A donor in a prolate valley and a parabolic well

The masses along x, y and z are 1, 1 and 10. In effective atomic units H = ½p_x² + ½p_y² + 0.05p_z² + 0.05z² − 1/r. Enclose E, the lowest level with L_z = m = 1 and even parity under z → −z, in the 3D continuum.

Bounds are rounded outwards (lower ones down, upper ones up). Gaps and percentages come from the printed numbers.

Without the attraction the spectrum starts at E₀ = 0.05, the zero-point energy of the well.

Lowering every inverse mass to 0.1 and dropping the harmonic term leaves a Coulomb level with n = 2, so E ≥ −1/(2·0.1·2²) ≥ −1.2500. The kinetic energy contains 0.05(p_x² + p_y² + p_z²) and 0.45(p_x² + p_y²). Each can take part of the charge, as a Coulomb problem in 3 and 2 dimensions with n ≥ 2 and 3/2. Shares in the ratio 0.4 : 2.025 give E ≥ −1/4.85 ≥ −0.2062. From above, the trial function r e^(−λr) with nℓ = 2p has ⟨H⟩ = 0.41λ² − 0.5λ + 0.075/λ², and λ = 0.88 gives E ≤ −0.0256.

To prove E ≥ ε, show that H − ε has no negative eigenvalue. For a share t of the kinetic energy, write H − ε = [t(p² + λ²)/2 − 1/r] + W. The bracket is diagonal in the Sturmians, which are Coulomb functions with the common exponent λ and ⟨1/r⟩ = 1. Its entries are tλn − 1, with n = radial nodes + ℓ + 1, so only the first few are negative. W is a sum of squares ‖Xψ‖². Projecting each Xψ on a few Sturmians can only lower it, and leaves a finite matrix (Bazley–Fox).

Take t = 0.1, λ = 2.2 and ε = −0.2421, so that W = 0.45(p_x² + p_y²) + 0.05z² + 0.0001. Drop the last term, which is positive. Let c₁ to c₈ be ψ's coefficients on (nℓ) = 2p, 3p, 4p, 4f, 5p, 5f, 6p, 6f. The bracket is nonnegative on all others, and on these it gives
  −0.56c₁² − 0.34c₂² − 0.12c₃² − 0.12c₄² + 0.1c₅² + 0.1c₆² + 0.32c₇² + 0.32c₈².
Projected on n ≤ 4, the term in p_x² + p_y² adds
  1.540(c₁ + (3/7)c₂ − (2√10/35)c₃ + 0.3794c₄ − (3√5/70)c₅ + (6√30/245)c₆)²
  + 1.697(c₂ + (√10/10)c₃ − (√15/210)c₄ − (√5/10)c₅ + (2√30/35)c₆)²
  + 1.188(c₃ − (√6/42)c₄ + (√2/2)c₅ − (2√3/21)c₆)²
  + 0.5657(c₄ + (√2/4)c₆)²
  + 0.4950(c₅)²
  + 0.4950(c₆)².
The term in z² adds
  0.01409(c₁ − (3/2)c₂ + (3√10/10)c₃ + (8√15/15)c₄ − (√5/10)c₅ − (2√30/15)c₆)²
  + 0.02465(c₂ − (3√10/5)c₃ − 1.180c₄ + (3√5/5)c₅ + 2.295c₆ − (2√35/35)c₇ − (8√15/35)c₈)².
The sum has the diagonal 0.994, 1.70, 1.39, 0.766, 1.33, 1.03, 0.323, 0.339. Eliminating c₈ down to c₁ gives the pivots 0.339, 0.323, 1.02, 1.29, 0.718, 1.03, 0.814, 0.060. With no negative pivots, E ≥ −0.2421.

Now every square is projected on n ≤ N + 1 and ℓ ≤ max ℓ + 1. The upper bound is Rayleigh–Ritz's on n ≤ N, with its own λ, and both are checked in interval arithmetic.
N | max ℓ | functions | λ | t | lower | upper | gap/binding | seconds, given λ
2 | 1 | 1 | 2.3 | 0.097 | −0.26 | −0.02 | 1.2 | 0.08
3 | 2 | 2 | 1.7 | 0.099 | −0.228 | −0.03 | 1.0 | 0.07
4 | 3 | 4 | 1.9 | 0.099 | −0.192 | −0.110 | 0.41 | 0.07
6 | 5 | 9 | 1.9 | 0.092 | −0.164 | −0.133 | 0.16 | 0.05
8 | 7 | 16 | 1.9 | 0.088 | −0.1533 | −0.1419 | 0.058 | 0.06
11 | 10 | 30 | 1.9 | 0.086 | −0.1497 | −0.1455 | 0.021 | 0.06
15 | 14 | 56 | 2.5 | 0.054 | −0.14810 | −0.14742 | 0.0034 | 0.07
21 | 18 | 108 | 2.5 | 0.054 | −0.147852 | −0.147751 | 5.1e-4 | 0.09
29 | 22 | 198 | 3 | 0.039 | −0.1478245 | −0.147807 | 8.8e-5 | 0.2
41 | 28 | 378 | 4 | 0.023 | −0.14782022 | −0.1478187 | 7.7e-6 | 0.4
56 | 36 | 684 | 5 | 0.015 | −0.147819925 | −0.147819860 | 3.3e-7 | 1
The binding energy obeys 0.197819860 ≤ E₀ − E ≤ 0.197819925, and relative gaps use its lower end. The earlier lower bounds fall short of the best upper one by 557% (heaviest mass), 30% (split charge) and 48% (the worked projection).

At N = 29 and ε = −0.1478245, W = 0.4805(p_x² + p_y²) + 0.0305|p_z − iz|² + 0.0195z² + 0.0028245. Without the term in p_x² + p_y², the bound is −2.6; without |p_z − iz|², the bound is −0.1505; without z², the bound is −0.1561.

Keeping only the lowest angular momenta, at N = 29 and the same λ, with t searched afresh:
max ℓ | its weight in ψ at N = 56 (uncertified) | lower | upper
1 | 0.6922 | −0.231 | −0.03
3 | 0.2082 | −0.167 | −0.110
5 | 0.0666 | −0.1550 | −0.133
7 | 0.0217 | −0.1505 | −0.1422
9 | 0.0073 | −0.1489 | −0.1455

The best Ritz function's moments (uncertified), with the first trial's in brackets, are ⟨1/r⟩ ≈ 0.374 (0.440), ⟨x² + y²⟩ ≈ 13.9 (7.75), ⟨z²⟩ ≈ 0.390 (1.94), ⟨p_x² + p_y²⟩ ≈ 0.347 (0.620) and ⟨p_z²⟩ ≈ 0.655 (0.155).

Other levels, bounded the same way:
sector | level | lower | upper | level − E ≥ | ≤
m = 0, even in z | 1 | −0.91841 | −0.91838 | −0.77060 | −0.77056
m = 2, even in z | 1 | −0.02837 | −0.02801 | 0.11944 | 0.11981

Varying the coefficient of z²:
coefficient of z² | E₀ | binding at least | at most
0.008 | 0.02 | 0.18801 | 0.18802
0.032 | 0.04 | 0.19535 | 0.19536
0.05 | 0.05 | 0.19781 | 0.19782
0.128 | 0.08 | 0.20284 | 0.20286